Slicing a valley into transverse oscillators

(a) A particle in two dimensions has H = −∇² + V with V = 4x⁴ − x + 16(y − x)² (ħ²/2m = 1). E₀ is its lowest energy. Bound E₀ from below by solving for y at fixed x, and from above by a trial state.
(b) As in (a), with V = 4x⁴ − 3x + 16(y − x)².
(c) As in (a), with V = 4x⁴ − 4x + 16(y − x)².

Bounds are rounded outwards (lower ones down, upper ones up). Gaps and percentages come from the rounded numbers as printed.

(a) At fixed x the y oscillator has energy at least 4. So E₀ is at least the lowest level of a particle on the line, for which now V = 4x⁴ − x + 4. For real W(x), integrating ‖ψ′ + Wψ‖² by parts gives H = A†A + U, with A = d/dx + W and U = V + W′ − W². As A†A ≥ 0, E₀ ≥ inf U, and a number lies under U if the difference can be written with no negative term.

With W = ax, U = 4x⁴ − a²x² − x + a + 4, and inf U is largest near a = 1.41. For W = x,
  W′ = 1 and W² = x²
  U = 4x⁴ − x² − x + 5
  U − 9/2 = 4x⁴ − x² − x + 1/2 = (x − 1/2)²[4(x + 1/2)² + 1] ≥ 0
so E₀ ≥ 9/2 = 4.5.

With W = bx + a, U = 4x⁴ − b²x² − (2ab + 1)x − a² + b + 4, and inf U is largest near a = −0.304 and b = 1.65. For W = 5x/3 − 1/3,
  W′ = 5/3 and W² = 25x²/9 − 10x/9 + 1/9
  U = 4x⁴ − 25x²/9 + x/9 + 50/9
  U − 901/180 = 4x⁴ − 25x²/9 + x/9 + 11/20 = (x + 3/5)²[4(x − 3/5)² + 56/675] + (13/675)(x + 3/10)² ≥ 0
so E₀ ≥ 901/180 > 5.005.

Upper bound, in the plane. Under ψ², let x and y − κx be independent Gaussians with variances α and β, and means x₀ and 0. The Gaussian has ⟨H⟩ = 1/(4α) + 1/(4β) + κ²/(4β) + 4x₀⁴ + 24x₀²α + 12α² − x₀ + 16β + (1 − κ)²(16x₀² + 16α), and α = 1/5, β = 3/20, κ = 7/10 and x₀ = 3/40 give E₀ ≤ 5/4 + 5/3 + 49/60 + 276561/640000 + 12/5 + 2961/10000 < 6.862.

So 5.005 ≤ E₀ ≤ 6.862, a gap of 26% of the zero-point energy (7.11). Numerically (uncertified) E₀ ≈ 6.8110. On the same scale the lower bounds 4.500 and 5.005 miss it by 33% and 25%, and the upper by 0.72%. The problem on the line has its level near 5.6311, so slicing causes 65% of the best lower bound's miss.

(b) At fixed x the y oscillator has energy at least 4. So E₀ is at least the lowest level of a particle on the line, for which now V = 4x⁴ − 3x + 4.

With W = ax², U = (4 − a²)x⁴ + (2a − 3)x + 4, and inf U is largest near a = 1.50. For W = 3x²/2,
  W′ = 3x and W² = 9x⁴/4
  U = 7x⁴/4 + 4
  U − 4 = 7x⁴/4 ≥ 0
so E₀ ≥ 4.

With W = bx + a, U = 4x⁴ − b²x² − (2ab + 3)x − a² + b + 4, and inf U is largest near a = −0.796 and b = 1.88. For W = 3x/2 − 1,
  W′ = 3/2 and W² = 9x²/4 − 3x + 1
  U = 4x⁴ − 9x²/4 + 9/2
  U − 25/6 = 4x⁴ − 9x²/4 + 1/3 = 4(x² − 9/32)² + 13/768 ≥ 0
so E₀ ≥ 25/6 > 4.16.

With W = kx² + bx + a, U = (4 − k²)x⁴ − 2bkx³ − (2ak + b²)x² + (−2ab + 2k − 3)x − a² + b + 4, and inf U is largest near a = −0.608, b = 1.41 and k = 0.946. For W = x² + x − 1/2,
  W′ = 2x + 1 and W² = x⁴ + 2x³ − x + 1/4
  U = 3x⁴ − 2x³ + 19/4
  U − 14/3 = 3x⁴ − 2x³ + 1/12 = (x − 1/2)²[(x + 1/2)² + 2x²] + 1/48 ≥ 0
so E₀ ≥ 14/3 > 4.66.

Upper bound, in the plane. The Gaussian has ⟨H⟩ = 1/(4α) + 1/(4β) + κ²/(4β) + 4x₀⁴ + 24x₀²α + 12α² − 3x₀ + 16β + (1 − κ)²(16x₀² + 16α), and α = 1/5, β = 3/20, κ = 7/10 and x₀ = 1/4 give E₀ ≤ 5/4 + 5/3 + 49/60 + 73/1600 + 12/5 + 189/500 < 6.56.

So 4.66 ≤ E₀ ≤ 6.56, a gap of 25% of the zero-point energy (7.66). Numerically (uncertified) E₀ ≈ 6.369. On the same scale the lower bounds 4.00, 4.16 and 4.66 miss it by 31%, 29% and 22%, and the upper by 2.5%. The problem on the line has its level near 5.228, so slicing causes 67% of the best lower bound's miss.

(c) At fixed x the y oscillator has energy at least 4. So E₀ is at least the lowest level of a particle on the line, for which now V = 4x⁴ − 4x + 4.

With W = ax², U = (4 − a²)x⁴ + (2a − 4)x + 4, and inf U is largest near a = 2.00. For W = 2x²,
  W′ = 4x and W² = 4x⁴
  U = 4
so E₀ ≥ 4.

With W = kx² + bx + a, U = (4 − k²)x⁴ − 2bkx³ − (2ak + b²)x² + (−2ab + 2k − 4)x − a² + b + 4, and inf U is largest near a = −0.799, b = 1.32 and k = 1.19. For W = 4x²/3 + x − 2/3,
  W′ = 8x/3 + 1 and W² = 16x⁴/9 + 8x³/3 − 7x²/9 − 4x/3 + 4/9
  U = 20x⁴/9 − 8x³/3 + 7x²/9 + 41/9
  U − 9/2 = 20x⁴/9 − 8x³/3 + 7x²/9 + 1/18 = (20/9)(x² − 3x/5 − 1/80)² + (1/30)(x − 1/2)² + 3/64 ≥ 0
so E₀ ≥ 9/2 = 4.5.

Upper bound, in the plane. The Gaussian has ⟨H⟩ = 1/(4α) + 1/(4β) + κ²/(4β) + 4x₀⁴ + 24x₀²α + 12α² − 4x₀ + 16β + (1 − κ)²(16x₀² + 16α), and α = 1/6, β = 1/6, κ = 2/3 and x₀ = 1/3 give E₀ ≤ 3/2 + 3/2 + 2/3 − 41/81 + 8/3 + 40/81 = 512/81 < 6.33.

So 4.50 ≤ E₀ ≤ 6.33, a gap of 23% of the zero-point energy (7.90). Numerically (uncertified) E₀ ≈ 6.007. On the same scale the lower bounds 4.00 and 4.50 miss it by 25% and 19%, and the upper by 4.1%. The problem on the line has its level near 4.892, so slicing causes 74% of the best lower bound's miss.